Keeping one direction of a positive remainder for a sextic potential in three dimensions

(a) A particle in three dimensions has H = −∇² + V with V = r⁶ + 2r⁴ − 2r² (ħ²/2m = 1). E₀ is its lowest energy with angular momentum ℓ = 1. Compare V with a solvable potential, then improve that bound by the Cauchy–Schwarz inequality.
(b) As in (a), with V = r⁶ + 2r⁴ − 4r².

Bounds are rounded outwards (lower ones down, upper ones up). Percentages come from the rounded numbers as printed.

(a) Writing ψ = rYf(r), with Y a spherical harmonic, makes f a radial function in 5 dimensions, with ∇²f = f″ + 4f′/r and weight r⁴.

With the harmonic potential V₀ = 9r², H₀ has levels eₙ = 3(4n + 5). It has φ = e^(−3r²/2) at energy e₀ = 15 and a gap Δ = 12 above it. The remainder P = V − V₀ + 35/4 is nonnegative,
  V − V₀ + 35/4 = r⁶ + 2r⁴ − 11r² + 35/4 = (r² − 4/3)²(r² + 5/3) + 3(r² − 25/18)² ≥ 0
and dropping it gives E₀ ≥ 15 − 35/4 = 25/4.

Keep instead P ≥ |Pφ⟩⟨Pφ|/⟨P⟩ and H₀ ≥ e₀ + Δ(1 − |φ⟩⟨φ|). Their sum exceeds e₀ by at least the lower eigenvalue δ of a 2 × 2 matrix on the span of φ and Pφ, with trace Δ + ⟨P²⟩/⟨P⟩ and determinant Δ⟨P⟩. Averaging over the normalized φ², ⟨rⁿ⁺²⟩/⟨rⁿ⟩ = (n + 5)/6, so ⟨r²⟩ = 5/6, ⟨r⁴⟩ = 35/36, ⟨r⁶⟩ = 35/24, ⟨r⁸⟩ = 385/144, ⟨r¹⁰⟩ = 5005/864 and ⟨r¹²⟩ = 25025/1728. Then
  ⟨P⟩ = ⟨r⁶ + 2r⁴ − 11r² + 35/4⟩ = 35/24 + 35/18 − 55/6 + 35/4 = 215/72
  ⟨P²⟩ = ⟨r¹² + 4r¹⁰ − 18r⁸ − 53r⁶/2 + 156r⁴ − 385r²/2 + 1225/16⟩ = 25025/1728 + 5005/216 − 385/8 − 1855/48 + 455/3 − 1925/12 + 1225/16 = 32305/1728
  trace = 12 + (32305/1728)/(215/72) = 18845/1032 and determinant = 215/6
so E₀ ≥ 25/4 + δ = 25/4 + 18845/2064 − √((18845/2064)² − 215/6) > 8.48. From above, φ itself gives E₀ ≤ 25/4 + 215/72 = 665/72 < 9.24.

Take f = (1 + 4r²/3)φ with φ = e^(−2r²), so that f′/φ = −16r³/3 − 4r/3. Averaging over the normalized φ², ⟨rⁿ⁺²⟩/⟨rⁿ⟩ = (n + 5)/8, so ⟨r²⟩ = 5/8, ⟨r⁴⟩ = 35/64, ⟨r⁶⟩ = 315/512, ⟨r⁸⟩ = 3465/4096 and ⟨r¹⁰⟩ = 45045/32768. Then
  norm = ⟨16r⁴/9 + 8r²/3 + 1⟩ = 35/36 + 5/3 + 1 = 131/36
  kinetic = ⟨256r⁶/9 + 128r⁴/9 + 16r²/9⟩ = 35/2 + 70/9 + 10/9 = 475/18
  potential = ⟨16r¹⁰/9 + 56r⁸/9 + 25r⁶/9 − 10r⁴/3 − 2r²⟩ = 5005/2048 + 2695/512 + 875/512 − 175/96 − 5/4 = 38975/6144
and E₀ ≤ (475/18 + 38975/6144)/(131/36) < 9.00.

So 8.48 ≤ E₀ ≤ 9.00, a gap of 5.6% of the height above the bottom of the well (9.35). Numerically (uncertified) E₀ ≈ 8.935. On the same scale the lower bounds 6.25 and 8.48 miss it by 29% and 4.9%, and the upper bounds 9.24 and 9.00 by 3.3% and 0.70%. The projection recovers 83% of what dropping P lost.

(b) With the harmonic potential V₀ = 9r², H₀ has levels eₙ = 3(4n + 5). It has φ = e^(−3r²/2) at energy e₀ = 15 and a gap Δ = 12 above it. The remainder P = V − V₀ + 35/3 is nonnegative,
  V − V₀ + 35/3 = r⁶ + 2r⁴ − 13r² + 35/3 = r²(r² − 3/2)² + 5(r² − 61/40)² + 37/960 ≥ 0
and dropping it gives E₀ ≥ 15 − 35/3 = 10/3.

Averaging over the normalized φ², ⟨rⁿ⁺²⟩/⟨rⁿ⟩ = (n + 5)/6, so ⟨r²⟩ = 5/6, ⟨r⁴⟩ = 35/36, ⟨r⁶⟩ = 35/24, ⟨r⁸⟩ = 385/144, ⟨r¹⁰⟩ = 5005/864 and ⟨r¹²⟩ = 25025/1728. Then
  ⟨P⟩ = ⟨r⁶ + 2r⁴ − 13r² + 35/3⟩ = 35/24 + 35/18 − 65/6 + 35/3 = 305/72
  ⟨P²⟩ = ⟨r¹² + 4r¹⁰ − 22r⁸ − 86r⁶/3 + 647r⁴/3 − 910r²/3 + 1225/9⟩ = 25025/1728 + 5005/216 − 4235/72 − 1505/36 + 22645/108 − 2275/9 + 1225/9 = 51905/1728
  trace = 12 + (51905/1728)/(305/72) = 27949/1464 and determinant = 305/6
so E₀ ≥ 10/3 + δ = 10/3 + 27949/2928 − √((27949/2928)² − 305/6) > 6.531. From above, φ itself gives E₀ ≤ 10/3 + 305/72 = 545/72 < 7.570.

Take f = (1 + 8r²/3)φ with φ = e^(−2r²), so that f′/φ = 4r/3 − 32r³/3. Averaging over the normalized φ², ⟨rⁿ⁺²⟩/⟨rⁿ⟩ = (n + 5)/8, so ⟨r²⟩ = 5/8, ⟨r⁴⟩ = 35/64, ⟨r⁶⟩ = 315/512, ⟨r⁸⟩ = 3465/4096 and ⟨r¹⁰⟩ = 45045/32768. Then
  norm = ⟨64r⁴/9 + 16r²/3 + 1⟩ = 35/9 + 10/3 + 1 = 74/9
  kinetic = ⟨1024r⁶/9 − 256r⁴/9 + 16r²/9⟩ = 70 − 140/9 + 10/9 = 500/9
  potential = ⟨64r¹⁰/9 + 176r⁸/9 − 151r⁶/9 − 58r⁴/3 − 4r²⟩ = 5005/512 + 4235/256 − 5285/512 − 1015/96 − 5/2 = 2245/768
and E₀ ≤ (500/9 + 2245/768)/(74/9) < 7.113.

So 6.531 ≤ E₀ ≤ 7.113, a gap of 6.8% of the height above the bottom of the well (8.53). Numerically (uncertified) E₀ ≈ 7.0451. On the same scale the lower bounds 3.333 and 6.531 miss it by 44% and 6.0%, and the upper bounds 7.570 and 7.113 by 6.2% and 0.80%. The projection recovers 86% of what dropping P lost.